Three-index conditions on a few orbitals: the H₈²⁺ antiprism at 2.5 Å, (6e, 8o)

The 8 protons form a square antiprism, whose edges all have the length 2.5 Å. H is the Coulomb Hamiltonian of 6 electrons in the 8 natural orbitals of a ¹A₁ CASSCF/cc-pVDZ solution. This finite model is defined by its integrals in double precision, and its lower bounds say nothing about the continuum.

Orbitals (C2v labels; main atomic weights):
1 (a₁): σ
2 (b₁): σ; H1/H2/H3/H4 1s 49%, H6/H8 1s 50%
3 (b₂): σ; H1/H2/H3/H4 1s 49%, H5/H7 1s 50%
4 (a₁): mixed; H 1s 99%
5 (b₁): σ*; H1/H2/H3/H4 1s 50%, H6/H8 1s 50%
6 (b₂): σ*; H1/H2/H3/H4 1s 50%, H5/H7 1s 50%
7 (a₁), 8 (a₂): σ*

The determinant Φ with occupations |22200000⟩ lies at −2.6936 hartree. E is H's lowest singlet eigenvalue, in millihartree (mEh) from there, and −E will be called the correlation energy. On which orbitals must T1 and T2′ be imposed to mend the DQG lower bound?

Energy bounds are rounded outwards (lower ones down, upper ones up). The gaps and percentages that follow come from the printed numbers.

⟨H⟩ is linear in the one- and two-electron density matrices (the moments), so its minimum under conditions that every state obeys is a lower bound, here certified in interval arithmetic. The minimizing moments are called the optimum. With annihilators a, occupations n = a†a and their total N, ⟨B†B⟩ ≥ 0 for any linear combination B of monomials aa (D), a†a† (Q) or a†a (G). For aaa (T1) or a†aa (T2), the three-electron terms cancel in ⟨B†B + BB†⟩ ≥ 0. T2′ is ⟨B†B + CC†⟩ ≥ 0, where C is of type a†aa and B adds single annihilators to it. The moments are spin-invariant, and obey the sum rules ⟨X(N − 6)⟩ = ⟨XS_z⟩ = 0 for X = 1 or a†a.

Full CI (318 ¹A₁ functions) gives a state Ψ with the leading weights |22200000⟩ 0.426, |21110001⟩ 0.063, |11211000⟩ 0.051, |12110100⟩ 0.051, |22020000⟩ 0.032, |20220000⟩ 0.032 and occupations 1.657, 1.476, 1.476, 0.524, 0.218, 0.218, 0.215, 0.215. With such a weight, Φ may lie well above the Hartree–Fock determinant, which would make relative gaps look smaller. Another singlet lies only about 44 mEh higher, so an optimum may resemble a mixture of states more than Ψ. Ψ proves E ≤ −298.98 and is numerically exact, so a lower bound's gap to that is its own slack. DQG gives E ≥ −332.4 in 0.2 s, a gap of 33.42 mEh, or 11% of the correlation energy.

Restricted to k orbitals, T1 and T2′ are matrices with one row for each operator, or k(2k² − k + 1) spin-adapted rows. The DQG optimum, with (uncertified) occupations 1.712, 1.420, 1.420, 0.625, 0.212, 0.212, 0.200, 0.200, violates them by over 10⁻⁵ on 0 of the 28 pairs, 5 of the 56 triples and 35 of the 70 quadruples of orbitals. An eigenvalue is the least value of a condition's mean square over B with coefficients of norm 1. Each line below adds the conditions on one of the most violated sets to DQG, or on all sets of a size at once, as separate matrices.
orbitals | rows | lowest eigenvalue | E ≥ | DQG gap closed
{2,3,4} | 48 | −0.023 | −332.4 | 0%
{2,4,7} | 48 | −0.0084 | −332.4 | 0%
{3,4,7} | 48 | −0.0084 | −332.4 | 0%
{2,3,4,7} | 116 | −0.033 | −332.3 | 0.3%
{2,3,4,8} | 116 | −0.033 | −332.3 | 0.3%
{1,2,3,4} | 116 | −0.025 | −332.3 | 0.3%
{2,3,4,5} | 116 | −0.023 | −332.4 | 0%
all pairs | 392 | – | −332.4 | 0%
all triples | 2688 | – | −332.4 | 0%
all quadruples | 8120 | – | −332.1 | 0.9%

Now grow the best of those quadruples, 1, 2, 3 [σ] and 4 [mixed], by adding each time the orbital that exposes the lowest eigenvalue. The DQG optimum violates T2′ on the set. Take B₁ = a†₄↑a₃↑a₂↑, B₂ = a†₃↓a₄↓a₂↑ and B₃ = a†₂↓a₄↓a₃↑ (braces are anticommutators).
rounded mean of | Ψ | DQG
{B₁†, B₁} = n₂↑n₃↑(1−n₄↑) + (1−n₂↑)(1−n₃↑)n₄↑ = n₄↑ + n₂↑n₃↑ − n₂↑n₄↑ − n₃↑n₄↑ | 0.536 | 0.588
{B₂†, B₂} = n₂↑(1−n₃↓)n₄↓ + (1−n₂↑)n₃↓(1−n₄↓) | 0.158 | 0.139
{B₃†, B₃} = (1−n₂↓)n₃↑n₄↓ + n₂↓(1−n₃↑)(1−n₄↓) | 0.158 | 0.139
{B₁†, B₂} = [n₂↑ + (1−n₂↑)]a†₃↑a†₃↓a₄↓a₄↑ = a†₃↑a†₃↓a₄↓a₄↑ | −0.160 | −0.212
{B₁†, B₃} = −[n₃↑ + (1−n₃↑)]a†₂↑a†₂↓a₄↓a₄↑ = −a†₂↑a†₂↓a₄↓a₄↑ | 0.160 | 0.212
{B₂†, B₃} = −[n₄↓ + (1−n₄↓)]a†₂↑a†₂↓a₃↓a₃↑ = −a†₂↑a†₂↓a₃↓a₃↑ | −0.017 | 0.000
For B = 2B₁ + 3B₂ − 3B₃, the last column gives ⟨B†B + BB†⟩ = 4×0.588 + 9×0.139 + 9×0.139 − 12×0.212 − 12×0.212 − 18×0.000 = −0.234, against 1.454 in Ψ. With 116 rows on {1,2,3,4} (0.3 s), E ≥ −332.3: 0.3% of the DQG gap is closed.

Adding orbital 5, 6, 7 or 8 would expose an eigenvalue of −0.021, −0.021, −0.020 or −0.020, so 6 [σ*] is next. The previous optimum violates T2′ on the enlarged set. Take B₁ = a†₄↓a₃↑a₂↑, B₂ = a†₃↓a₄↑a₂↑, B₃ = a†₂↓a₄↑a₃↑ and B₄ = a†₂↓a₆↑a₁↑, with {B₁†, B₄} = {B₂†, B₄} = 0.
rounded mean of | Ψ | optimum
{B₁†, B₁} = n₂↑n₃↑(1−n₄↓) + (1−n₂↑)(1−n₃↑)n₄↓ = n₄↓ + n₂↑n₃↑ − n₂↑n₄↓ − n₃↑n₄↓ | 0.5473 | 0.5985
{B₂†, B₂} = n₂↑(1−n₃↓)n₄↑ + (1−n₂↑)n₃↓(1−n₄↑) | 0.1695 | 0.1528
{B₃†, B₃} = (1−n₂↓)n₃↑n₄↑ + n₂↓(1−n₃↑)(1−n₄↑) | 0.1695 | 0.1528
{B₄†, B₄} = n₁↑(1−n₂↓)n₆↑ + (1−n₁↑)n₂↓(1−n₆↑) | 0.0640 | 0.0461
{B₁†, B₂} = −[n₂↑ + (1−n₂↑)]a†₃↑a†₃↓a₄↓a₄↑ = −a†₃↑a†₃↓a₄↓a₄↑ | 0.1605 | 0.2017
{B₁†, B₃} = [n₃↑ + (1−n₃↑)]a†₂↑a†₂↓a₄↓a₄↑ = a†₂↑a†₂↓a₄↓a₄↑ | −0.1605 | −0.2017
{B₂†, B₃} = −[n₄↑ + (1−n₄↑)]a†₂↑a†₂↓a₃↓a₃↑ = −a†₂↑a†₂↓a₃↓a₃↑ | −0.0175 | 0.0006
{B₃†, B₄} = [(1−n₂↓) + n₂↓]a†₃↑a†₄↑a₆↑a₁↑ = a†₃↑a†₄↑a₆↑a₁↑ | 0.0348 | 0.0423
For B = 3B₁ − 4B₂ + 5B₃ − 4B₄, the last column gives ⟨B†B + BB†⟩ = 9×0.5985 + 16×0.1528 + 25×0.1528 + 16×0.0461 − 24×0.2017 − 30×0.2017 − 40×0.0006 − 40×0.0423 = −0.2189, against 3.5402 in Ψ. With 230 rows on {1,2,3,4,6} (0.3 s), E ≥ −332.2: 0.6% of the DQG gap is closed.

Adding orbital 5, 7 or 8 would expose an eigenvalue of −0.026, −0.044 or −0.038, so 7 [σ*] is next. The previous optimum violates T1 on the enlarged set. Take B₁ = a₇↑a₄↓a₄↑, B₂ = a₇↑a₃↓a₃↑, B₃ = a₇↑a₂↓a₂↑ and B₄ = a₇↑a₁↓a₁↑.
rounded mean of | Ψ | optimum
{B₁†, B₁} = n₄↑n₄↓n₇↑ + (1−n₄↑)(1−n₄↓)(1−n₇↑) = 1 − n₄↑ − n₄↓ − n₇↑ + n₄↑n₄↓ + n₄↑n₇↑ + n₄↓n₇↑ | 0.5579 | 0.5965
{B₂†, B₂} = n₃↑n₃↓n₇↑ + (1−n₃↑)(1−n₃↓)(1−n₇↑) | 0.1438 | 0.1323
{B₃†, B₃} = n₂↑n₂↓n₇↑ + (1−n₂↑)(1−n₂↓)(1−n₇↑) | 0.1438 | 0.1307
{B₄†, B₄} = n₁↑n₁↓n₇↑ + (1−n₁↑)(1−n₁↓)(1−n₇↑) | 0.1214 | 0.0902
{B₁†, B₂} = [n₇↑ + (1−n₇↑)]a†₄↑a†₄↓a₃↓a₃↑ = a†₄↑a†₄↓a₃↓a₃↑ | −0.1605 | −0.2033
{B₁†, B₃} = [n₇↑ + (1−n₇↑)]a†₄↑a†₄↓a₂↓a₂↑ = a†₄↑a†₄↓a₂↓a₂↑ | −0.1605 | −0.1927
{B₁†, B₄} = [n₇↑ + (1−n₇↑)]a†₄↑a†₄↓a₁↓a₁↑ = a†₄↑a†₄↓a₁↓a₁↑ | −0.0797 | −0.0861
{B₂†, B₃} = [n₇↑ + (1−n₇↑)]a†₃↑a†₃↓a₂↓a₂↑ = a†₃↑a†₃↓a₂↓a₂↑ | 0.0175 | 0.0003
{B₂†, B₄} = [n₇↑ + (1−n₇↑)]a†₃↑a†₃↓a₁↓a₁↑ = a†₃↑a†₃↓a₁↓a₁↑ | 0.0362 | 0.0471
{B₃†, B₄} = [n₇↑ + (1−n₇↑)]a†₂↑a†₂↓a₁↓a₁↑ = a†₂↑a†₂↓a₁↓a₁↑ | 0.0362 | 0.0470
For B = B₁ + 2B₂ + 2B₃ − B₄, the last column gives ⟨B†B + BB†⟩ = 0.5965 + 4×0.1323 + 4×0.1307 + 0.0902 − 4×0.2033 − 4×0.1927 + 2×0.0861 + 8×0.0003 − 4×0.0471 − 4×0.0470 = −0.0471, against 0.5555 in Ψ. With 402 rows on {1,2,3,4,6,7} (0.7 s), E ≥ −330.1: 6.9% of the DQG gap is closed.

Adding orbital 5 or 8 would expose an eigenvalue of −0.046 or −0.052, so 8 [σ*] is next. The previous optimum violates T2′ on the enlarged set. Take B₁ = a†₄↓a₈↑a₃↑, B₂ = a†₃↓a₈↑a₁↑, B₃ = a†₇↓a₈↑a₃↑ and B₄ = a†₈↓a₈↑a₂↑.
rounded mean of | Ψ | optimum
{B₁†, B₁} = n₃↑(1−n₄↓)n₈↑ + (1−n₃↑)n₄↓(1−n₈↑) = n₄↓ − n₃↑n₄↓ + n₃↑n₈↑ − n₄↓n₈↑ | 0.1284 | 0.1414
{B₂†, B₂} = n₁↑(1−n₃↓)n₈↑ + (1−n₁↑)n₃↓(1−n₈↑) | 0.1088 | 0.0759
{B₃†, B₃} = n₃↑(1−n₇↓)n₈↑ + (1−n₃↑)n₇↓(1−n₈↑) | 0.0872 | 0.0558
{B₄†, B₄} = n₂↑n₈↑(1−n₈↓) + (1−n₂↑)(1−n₈↑)n₈↓ | 0.0701 | 0.0314
{B₁†, B₂} = −[n₈↑ + (1−n₈↑)]a†₃↑a†₃↓a₄↓a₁↑ = −a†₃↑a†₃↓a₄↓a₁↑ | 0.0000 | −0.0021
{B₁†, B₃} = −[n₃↑n₈↑ − (1−n₃↑)(1−n₈↑)]a†₇↓a₄↓ = (1 − n₃↑ − n₈↑)a†₇↓a₄↓ | 0.0540 | 0.0420
{B₁†, B₄} = −[n₈↑ + (1−n₈↑)]a†₃↑a†₈↓a₄↓a₂↑ = −a†₃↑a†₈↓a₄↓a₂↑ | 0.0540 | 0.0521
{B₂†, B₃} = −[n₈↑ + (1−n₈↑)]a†₁↑a†₇↓a₃↓a₃↑ = −a†₁↑a†₇↓a₃↓a₃↑ | −0.0067 | −0.0124
{B₂†, B₄} = −[n₈↑ + (1−n₈↑)]a†₁↑a†₈↓a₃↓a₂↑ = −a†₁↑a†₈↓a₃↓a₂↑ | 0.0067 | 0.0251
{B₃†, B₄} = −[n₈↑ + (1−n₈↑)]a†₃↑a†₈↓a₇↓a₂↑ = −a†₃↑a†₈↓a₇↓a₂↑ | 0.0312 | 0.0303
For B = B₁ + B₂ + B₃ − 3B₄, the last column gives ⟨B†B + BB†⟩ = 0.1414 + 0.0759 + 0.0558 + 9×0.0314 − 2×0.0021 + 2×0.0420 − 6×0.0521 − 2×0.0124 − 6×0.0251 − 6×0.0303 = −0.0343, against 0.4985 in Ψ. With 644 rows on {1,2,3,4,6,7,8} (1.3 s), E ≥ −325.6: 20% of the DQG gap is closed.

Orbital 5 [σ*] comes last. With 968 rows on {1,2,3,4,5,6,7,8} (2.6 s), E ≥ −304.40: 84% of the DQG gap is closed, and 5.42 mEh (1.8% of the correlation energy) is left.

Leaving one orbital out loses part of the full gain, from DQG to T1 and T2′ on all orbitals:
orbital | occupation in Ψ | E ≥ | share of the full gain lost
1 [σ] | 1.657 | −327.2 | 81%
2 [σ] | 1.476 | −327.5 | 83%
3 [σ] | 1.476 | −327.5 | 83%
4 [mixed] | 0.524 | −328.0 | 84%
5 [σ*] | 0.218 | −325.6 | 76%
6 [σ*] | 0.218 | −325.6 | 76%
7 [σ*] | 0.215 | −324.0 | 70%
8 [σ*] | 0.215 | −324.0 | 70%